The quantum defect of the 1s ns series around a charge 12 with an inner particle of mass 9 and charge −1

In atomic units and in the continuum, with a fixed centre, H = p₁²/18 + p₂²/2 − 12/r₁ − 12/r₂ + 1/r₁₂. Write its levels with L = 0 and even parity as −648 + εₙ, for n = 1, 2, …, and bound εₙ.

Final and intermediate bounds are rounded outwards (lower ones down, upper ones up), with their coefficients rounded in the safe direction. Gaps come from the printed bounds.

1. Projection. Let P put particle 1 in e^(−108r), at −648. States orthogonal to P lie above −162 − 72 = −234 even without repulsion. As ⟨r₁²⟩ = 1/3888 ≤ 0.0161², Pr₁₂P ≤ √(r² + 0.0161²)P, with r = r₂. By Cauchy–Schwarz 1/r₁₂ ≥ P(Pr₁₂P)⁻¹P, so the εₙ lie above the s levels of V = −12/r + 1/√(r² + 0.0161²).

2. Tangents. With y = r/0.0161, the repulsion is 0.0161f(y)/r², where f = y²/√(1 + y²). Its slope y(y² + 2)/(1 + y²)^(3/2) rises until y = √2 and then stays above 1, so f lies above its tangents of slope at most 1, whose coefficients are rounded down here. Each gives a Coulomb potential with a 1/r² term, which is solved by lowering ℓ and n by some δ. The rows include the best of six tangents tried.
At y = 8/15, the line 0.836y − 0.196 gives V ≥ −11.164/r − 0.00316/r², δ = 0.5 − √(0.5² − 0.00632) ≤ 0.00637 and ε₁ ≥ −11.164²/(2·0.99363²) ≥ −63.12.
At y = 3/4, the line 0.984y − 0.288 gives V ≥ −11.016/r − 0.00464/r², δ = 0.5 − √(0.5² − 0.00928) ≤ 0.00937 and ε₁ ≥ −11.016²/(2·0.99063²) ≥ −61.83.
At y² = (√5 − 1)/2, the line y − 0.301 gives V ≥ −11/r − 0.00485/r², δ = 0.5 − √(0.5² − 0.0097) ≤ 0.00980 and ε₁ ≥ −11²/(2·0.9902²) ≥ −61.71.

3. Trial states. The cloud of e^(−108r) has the potential 1/r − (108 + 1/r)e^(−216r) < 1/r. So outer orbitals of charge 11 give εₙ ≤ −121/(2n²), by min–max. For e^(−11r) the exponential term takes off a further (11/119)³·(108 + 119) ≥ 0.17, so ε₁ ≤ −121/2 − 0.17 = −60.67.

Result: −61.71 ≤ ε₁ ≤ −60.67. Relative to the fully screened binding energy, 121/2, the gaps are 4.0% (slope 0.836), 1.9% (slope 0.984) and 1.7% (slope 1). Higher up, with the best of these lines each time:
−15.28 ≤ −11²/(2·1.9902²) ≤ ε₂ ≤ −121/8 ≤ −15.12
−6.767 ≤ −11²/(2·2.9902²) ≤ ε₃ ≤ −121/18 ≤ −6.722
−2.4296 ≤ −11²/(2·4.9902²) ≤ ε₅ ≤ −121/50 = −2.42
−0.15140 ≤ −11²/(2·19.9902²) ≤ ε₂₀ ≤ −121/800 = −0.15125
Every member's quantum defect lies between 0 and 0.00980.